Exactly solvable pieces for the spin-1 Heisenberg model on the anisotropic kagome lattice, J = (−1/4, 1)

Spins 1 sit on the infinite anisotropic kagome lattice. Its 2D cell has three sites (A, B1, B2), and B1(0,1) is B1 shifted by (0,1) cells. Each cell's six bonds form two symmetry classes:
class 1, J₁ = −1/4: A–B1, A–B1(0,1), A–B2, A–B2(−1,1) (making a connected net)
class 2, J₂ = 1: B1–B2, B1–B2(−1,0) (making chains)
H = Σ J Sᵢ·Sⱼ counts each bond once, with ħ = 1. Bound the ground-state energy per site, e.

Decimal bounds are rounded outwards (lower ones down, upper ones up). Gaps and percentages come from the printed numbers.

Let cₖ be the mean of ⟨S·S⟩ over class k. The classes have 4/3 and 2/3 bonds per site, so e = −(1/3)c₁ + (2/3)c₂. An operator inequality on a small piece, averaged over its symmetry copies, constrains c₁ and c₂ in any state. Minimizing e under such constraints gives a lower bound. A piece's sites are numbered as listed, and a sum of spins shares its letter with its quantum number.

Single bonds allow −2 ≤ c₁, c₂ ≤ 1, so e ≥ −5/3, with the optimum c = (1, −2).

Stars.
(a) On the two-arm star {B1, B2, B2(−1,0)}, K = S₂+S₃ and T = S₁+K give S₁·K = (1/2)T(T+1) − (1/2)K(K+1) − 1, with minimum −3 at (K, T) = (2, 1) (next −2 at (1, 0), then −1 at (1, 1) and (2, 2)). Its two bonds of class 2 give 2c₂ ≥ −3, which the last optimum's −4 violates.
By c₁ ≤ 1 and (a), e = (1/3)(−c₁) + (1/3)(2c₂) ≥ −1/3 − 1 = −4/3, now at c = (1, −3/2).

Simplices gain nothing, as c = (1, −3/2) still satisfies the one inequality kept for these pieces: 2c₁ + c₂ ≥ −3, from equal weights on the triangle {A, B1, B2}.

Pieces with weighted inner bonds.
(b) On the triangle {A, B1, B2}, K = S₂+S₃ and T = S₁+K give −S₁·K + S₂·S₃ = −(1/2)T(T+1) + K(K+1) − 1, with minimum −2 at (K, T) = (0, 1) and (1, 2) (next −1 at (2, 3), then 0 at (1, 1)). Its bonds 1–2, 1–3 (class 1) and 2–3 (class 2), counted with their weights, give −2c₁ + c₂ ≥ −2, which the last optimum's −7/2 violates.
By (a) and (b), e = (1/4)(2c₂) + (1/6)(−2c₁ + c₂) ≥ −3/4 − 1/3 = −13/12, now at c = (1/4, −3/2).

Trial states give upper bounds.
Point the spins in a plane, with A at 0°, B1 at 75°, B2 at 270° in every cell. Then c₁ = (1/2)cos 75° + (1/2)cos 90° and c₂ = cos 165°, so e ≤ −0.6870.
Put B2 down and A and B1 up in every cell. Then 2 of 4 and 2 of 2 bonds are antiparallel, so c = (0, −1) and e ≤ −2/3 < −0.6666.
On each antiparallel bond of class 2, with i up and j down, now apply exp(−2iθ SˣᵢSʸⱼ), and write s = sin θ, u = cos θ. These gates commute, and a partner of spin S shortens a site's mean spin by u^(2S). Summing 2S over a site's partners gives m = 0 (A) and 4 (B1, B2). With g = uᵐ⁻¹, a gated bond's ⟨S·S⟩ is multiplied by gᵢgⱼ + s(gᵢ + gⱼ), and any other's by u^(2S) for each partner that its ends don't share:
  c₁ = 0
  c₂ = −u⁶ − 2su³
At s = 0.27, c ≈ (0, −1.278896) and e ≤ −0.8525.
Or isolate the bond {B1, B2}, repeated in every cell, and leave the other spin unpolarized. Rotation-averaged ground states make all other bonds vanish. So e ≤ (−2)/3 = −2/3 < −0.6666.

Each row keeps the pieces above it, except in the last column. Gaps run from the exact fractions above to the −0.8525 of the gated state, relative to its magnitude.
pieces added | inequalities kept for these pieces (the strongest for each left side) | e ≥ | gap | e ≥ from these and single bonds
single bonds | 4 | −1.6667 | 96% | −1.6667
stars | 5 | −1.3334 | 56% | −1.3334
simplices | 1 | −1.3334 | 56% | −1.6667
pieces with weighted inner bonds | 17 | −1.0834 | 27% | −1.2425
The last column also rests on:
  3c₁ + 4c₂ ≥ −7, from weights 2 (1–2, 1–3, 1–4) and 1 (3–4) on the tailed triangle {B1, B2(−1,0), A, B2}
  for pieces with weighted inner bonds, e = (10/33)(−2c₁ + c₂) + (1/11)(3c₁ + 4c₂) ≥ −20/33 − 7/11 = −41/33
Of the inequalities kept in all rows together, 19 aren't printed above, as no bound in the table needs them.

So −1.0834 ≤ e ≤ −0.8525. The gated state leaves slack 0.4422 in (a) and 0.7211 in (b). Multiplied by 1/4 and 1/6, that is 48% and 52% of the gap of 0.2309. With e ≤ −0.8525, single bonds and the lettered inequalities force −0.443 ≤ c₁ ≤ 0.481; −1.500 ≤ c₂ ≤ −1.038. Separable pairs have c₂ ≥ −1, so there are entangled bonds in class 2.

Varying J₁ alone also uses:
  −4c₁ + c₂ ≥ −3, from weights 1 (2–3) and −2 (1–2, 1–3) on the triangle {A, B1, B2}
The bound is then a broken line:
J₁ | optimal c | e ≥
−2 to −1 | (1/2, −1) | −2/3 + (2/3)J₁
−1 to 0 | (1/4, −3/2) | −1 + (1/3)J₁